Effective mass along ∇y from the ground state's density, in a face-centred orthorhombic lattice with space group Fddd

In the infinite continuum, H = −∇² + (∇²√ρ)/√ρ has ground state √ρ, where

ρ = 1 − 0.6 C₁
C₁ = sin(x + y) sin z + cos(x − y) cos z

The coordinates are the phases of the reciprocal basis vectors, in which ∇² = ∂x² + 1.5∂y² + 0.5∂z². For small k along ∇y the lowest band is φ|k|². Bound φ = m/m*, which is also a mean-field condensate's superfluid fraction at this density.

Bounds are rounded outwards (lower ones down, upper ones up). Percentages come from the printed numbers.

For periodic u, the state √ρ exp(iκ(y + u)) has energy κ²J, where J = ⟨ρ|∇(y + u)|²⟩ is a mean over the cell. The best u is exact to order κ², so φ = min J/1.5. Subdividing the cell proves 0.15 ≤ ρ ≤ 1.85, so φ ≥ 0.15. By Cauchy–Schwarz, any conserved current also gives a lower bound. A uniform one gives φ ≥ 1/⟨1/ρ⟩ ≥ 0.77, and straight streamlines (Leggett) the mean of each line's harmonic mean, φ ≥ 0.79. At fixed y, ρ averages to 1, so no u(y) improves on φ ≤ 1.

Any u has a residual r = ∇·ρ∇(y + u), and correcting it would lower J by exactly ⟨r (−∇·ρ∇)⁻¹ r⟩. Replacing ρ there by its extremes puts the minimum between J − R/0.15 and J − R/1.85, where R = ⟨r (−∇²)⁻¹ r⟩. These four waves are needed, with −∇²f = tf:

wave | t | mean square
f₁ = cos(x + y) sin z + sin(x − y) cos z | 3 | 1/2
f₂ = cos 2y sin 2z | 8 | 1/4
f₃ = sin 2x cos 2y | 10 | 1/4
f₄ = cos 2x sin 2y cos 2z | 12 | 1/8

∇y·∇C₁ = 1.5 f₁. So u = 0 has r = −0.9 f₁ and R = 0.9²×(1/2)/3 ≈ 0.1350, giving 0.40 ≤ φ ≤ 0.96, which gains nothing from below. Next vary u in f₁.

−∇·(C₁∇f₁) = 2 f₂ + (5/2) f₃ − 3 f₄

With coefficient c₁, J = 1.5 + 0.9 c₁ + 1.5 c₁². Near its minimum, u = −0.3 f₁ has J ≈ 1.3650 and
r = −0.36 f₂ − 0.45 f₃ + 0.54 f₄.
Then R ≈ 0.01215 (42% from f₃, 33% from f₂ and the rest from f₄), so 0.856 ≤ φ ≤ 0.906. The best u has the symmetry of ∇y·∇ρ, and all such waves up to a cutoff give:

symmetrized waves in u | J/1.5 ≤ | φ ≥ | φ ≤ | width/(1 − φ) | time
1 with t ≤ 3 | 0.911 | 0.855 | 0.906 | 51% | 0.9 ms
3 with t ≤ 8 | 0.908 | 0.867 | 0.904 | 37% | 0.9 ms
7 with t ≤ 12 | 0.9011 | 0.8933 | 0.9005 | 7.2% | 2 ms
18 with t ≤ 24 | 0.8998 | 0.8982 | 0.8996 | 1.4% | 1 ms
41 with t ≤ 42 | 0.89944 | 0.89920 | 0.89943 | 0.23% | 1 ms
93 with t ≤ 72 | 0.899391 | 0.899366 | 0.899389 | 0.023% | 3 ms
210 with t ≤ 123 | 0.8993848 | 0.8993833 | 0.8993847 | 0.0014% | 6 ms

So 1.1118712 ≤ m*/m ≤ 1.1118730. Second order in ρ − 1 gives 1 − 0.1350/1.5, which is provably too high, by about 11% of 1 − φ. Along ∇x, φ lies in [0.933, 0.934], so that direction is lighter. Along ∇z, φ lies in [0.967, 0.968], so that direction is lighter.

Changing the modulation gives:

ρ | second order | certified φ
1 − 0.3 C₁ | 0.978 | [0.976, 0.977]